Randomly cut springs in a harmonic chain of linked squares: the zero-point energy

Atoms of mass 1 on the infinite chain of linked squares (rings ABAB, each joined to the next by a link between A sites) have one displacement x each. An A site (1/2 of all) has 2 ring bonds and 1 link bond, and a B site has 2 ring bonds. A bond costs ½K(x_i − x_j)², with K = 10 (ring) and 1 (link), and each site has a tether 20x². Independently, with probability 1/2, each ring bond is removed.
Bound the quantum ground-state energy per atom, e, with ħ = 1.

Bounds and ranges, including those in percent, are rounded outwards (lower ends down, upper ends up). Gaps and other percentages come from the printed bounds.

Let ξ = 1 or 0 be the factor on a ring bond's stiffness, so that ξ_k = ⟨ξᵏ⟩ = 1/2 for every k ≥ 1. With D the force-constant matrix in mass-weighted coordinates, e = ½ tr √D per atom. This is 3.861456 to 3.861457 if every ξ = 1, and 3.181800 to 3.181801 if every ξ = 0. It is jointly concave in the ξ's and, as a trace norm, jointly convex in their square roots. By Jensen's inequality, the uniform crystal with ξ = 1/2 gives e ≤ 3.545, and that with ξ = 1/4 = ⟨√ξ⟩² gives e ≥ 3.369. Raising one ξ lowers D^(−1/2), and with it the slope of e in any other, so e is also concave in the probability. Two pure domains thus give e ≥ 1/2 × 3.861456 + 1/2 × 3.181800 ≥ 3.521.

At most μ₀ = 1 mode per atom can have ω > 0. The moments μ_k = tr Dᵏ per atom are sums over closed walks on the springs. Staying on one has the weight K(1/m_i + 1/m_j), and stepping to another at the same atom ±K/m (a tether is a spring with one end fixed). Using one ring bond j times brings a factor ξ_j:
μ₁ = 81/2 + 20ξ₁ = 101/2
μ₂ = 1641 + 1620ξ₁ + 400ξ₂ + 200ξ₁² = 2701
μ₃ = 66522 + 98460ξ₁ + 48600ξ₂ + 24300ξ₁² + 8000ξ₃ + 12000ξ₁ξ₂ = 153127
μ₄ = 2697924 + 5321760ξ₁ + 3937800ξ₂ + 1969400ξ₁² + 1296000ξ₃ + 1944000ξ₁ξ₂ + 160000ξ₄ + 320000ξ₁ξ₃ + 180000ξ₂² + 40000ξ₁²ξ₂ + 20000ξ₁⁴ = 9165304

Now 2e sums ω over the modes, and μ_k sums ω²ᵏ. By Hölder's inequality, e ≤ ½√(μ₀μ₁) ≤ 3.5532 and e ≥ ½√(μ₁³/μ₂) ≥ 3.4525. Polynomials that are nonnegative for ω ≥ 0 and have no odd power beyond ω, summed over the modes, do better:
(ω − 7)²(ω − 8)²(ω² + 30ω + 281) = ω⁶ − 282ω⁴ + 47433ω² − 378000ω + 881216 ≥ 0, so 756000e ≤ 881216μ₀ + 47433μ₁ − 282μ₂ + μ₃, or e ≤ 3.5292.
ω(ω − 7)²(ω − 8)²(281ω³ + 8430ω² + 91561ω + 378000) = 281ω⁸ − 66642ω⁶ + 6234873ω⁴ − 347904704ω² + 1185408000ω ≥ 0, so 2370816000e ≥ 347904704μ₁ − 6234873μ₂ + 66642μ₃ − 281μ₄, or e ≥ 3.5253.

Such polynomials with n double roots need the moments up to μ_2n, and the best roots are Gauss nodes. The moments are exact, from an expansion in the fluctuations of ξ with the listed number of terms.
n | μ_2n/μ_(2n−1) | terms | e ≥ | e ≤ | gap/upper bound | seconds from n − 1 to n
2 | 59.9 | 59 | 3.52699 | 3.52884 | 0.052% | 0.002
3 | 65.2 | 177 | 3.528593 | 3.528626 | 0.00094% | 0.002
4 | 68.9 | 479 | 3.528621 | 3.528623 | 0.000057% | 0.004
In all, 3.528621 ≤ e ≤ 3.528623.

The random mixture lies 0.198% to 0.199% above two pure domains. At other probabilities, with n = 13:
probability | μ₁ | μ₂ | e ≥ | e ≤ | excess over domains
0.1 | 58.5 | 3621 | 3.796047 | 3.796048 | 0.067% to 0.068%
0.25 | 55.5 | 3268.5 | 3.696837 | 3.696838 | 0.143% to 0.144%
0.75 | 45.5 | 2158.5 | 3.356916 | 3.356917 | 0.155% to 0.156%
0.9 | 42.5 | 1845 | 3.252252 | 3.252253 | 0.076% to 0.077%